Vibrational levels v = 0 to 4 of ⁹Be¹⁰⁹Ag

The ²Σ⁺ state of ⁹Be¹⁰⁹Ag, not rotating and with electron spin ignored, is modelled in cm⁻¹ on the whole line by

H = −3.97 d²/dx² + V, V = 10950y² + 600y³ − 100y⁴ − 600y⁵, y = 1 − e⁻ˣ < 1.

Here x = 1.4(r − 2.216) for a bond length r in Å, and the reduced mass 8.3234 u gives the kinetic coefficient K = 3.97. V was fitted to B3LYP/def2-TZVPP energies from 1.89 to 2.84 Å (rms error 2 cm⁻¹ about its unrounded minimum) and made to keep a single well outside that range; the rounded numbers define H.

Enclose the eigenvalues E₀ < … < E₄. Could a single Morse curve have these 5 levels? All claims are about this model, not about experiment.

Bounds, including derived ones and any figure marked "at least", are rounded outwards (lower ones down, upper ones up). Unless stated otherwise, widths and differences come from the printed numbers.

A lower bound on E₄ from a trial function needs one on E₅ first. The Morse curve M = 10790(y + 0.003)² − 6 lies under V, since V − M ≈ 5.903 − 64.74y + 160y² + 600y³ − 100y⁴ − 600y⁵ is never negative for y ≤ 1 (Sturm's theorem). Its levels, 415.1805(v + ½) − 3.97(v + ½)² − 6, are lower bounds by the min–max principle: E₀ ≥ 200.5, E₁ ≥ 607.8, E₂ ≥ 1007.1, E₃ ≥ 1398.4, E₄ ≥ 1781.9 and E₅ ≥ 2157.4.

As trial functions take φ_v = exp(−(52.13 − v)x − 52.5e⁻ˣ) L_v^(104.26 − 2v)(105e⁻ˣ), with L a Laguerre polynomial. They are the eigenfunctions of a Morse curve close to 10942(y + 0.00248)², and their mean energies ε and variances σ² are rational. Kato's inequalities, ε − σ²/(β − ε) ≤ E_v ≤ ε + σ²/(ε − α) for E_(v−1) ≤ α < ε < β ≤ E_(v+1), pass each level's best bound so far to its neighbour. Going down, the first step is 1800.3333 − 46.773/(2157.4 − 1800.3333) for E₄. Going up from E₀ ≤ 207.563, the first step is 617.0571 + 28.18/409.4941 for E₁.

v | ε | σ² | lower | upper
0 | 207.5622 | 15.11 | 207.525 | 207.563
1 | 617.0571 | 28.18 | 616.987 | 617.126
2 | 1019.0607 | 23.30 | 1019.001 | 1019.119
3 | 1413.5070 | 24.64 | 1413.443 | 1413.570
4 | 1800.3333 | 46.773 | 1800.202 | 1800.455

Lehmann's method uses all functions at once: if (H − λ)(H − 2157.4) is negative on a j-dimensional space, at least j levels lie between λ and 2157.4, and as at most 5 lie below that, E_(5−j) > λ. Take exp(−(48.13 + k)x − 52.5e⁻ˣ) for k = 0, …, N − 1, which span φ₀ to φ₄ at N = 5. With Ritz values from above, the widths, in parts per million of the fundamental (409.5 cm⁻¹), are as follows. The first row is the table above, and the others are taken before rounding. Only the first row's time includes optimizing the exponents.

functions | E₀ | E₁ | E₂ | E₃ | E₄ | time
one each | 93 | 340 | 290 | 310 | 620 | 500 ms
N = 5 | 0.084 | 3.2 | 22 | 66 | 280 | 7 ms
N = 9 | <0.001 | <0.001 | <0.001 | <0.001 | 0.26 | 8 ms
N = 13 | <0.001 | <0.001 | <0.001 | <0.001 | <0.001 | 10 ms

Combining the same 5 functions divides the width by 1100 for E₀, and by 2.2 for E₄. For v = 1 and 2, ε is provably below E_v (by up to 0.0087), so the mean alone would have been a false upper bound. The best of these enclosures for ⁹Be¹⁰⁹Ag, rounded outwards, are:

v | E_v | E_v − 2E_(v−1) + E_(v−2)
0 | [207.52831, 207.52832] | –
1 | [617.06204, 617.06205] | –
2 | [1019.06942, 1019.06943] | [−7.52637, −7.52633]
3 | [1413.49541, 1413.49542] | [−7.58141, −7.58137]
4 | [1800.28646, 1800.28647] | [−7.63496, −7.63492]

A Morse spectrum has equal second differences, so these levels are not one. Extrapolating it from the lowest three gives 6E₂ − 8E₁ + 3E₀ for v = 4. That lies in [1800.50505, 1800.50522], and is too high by at least 0.21 cm⁻¹.

Gaps and ratios use the printed bounds unless stated. Intermediate decimals and uncertified values are each rounded from full precision.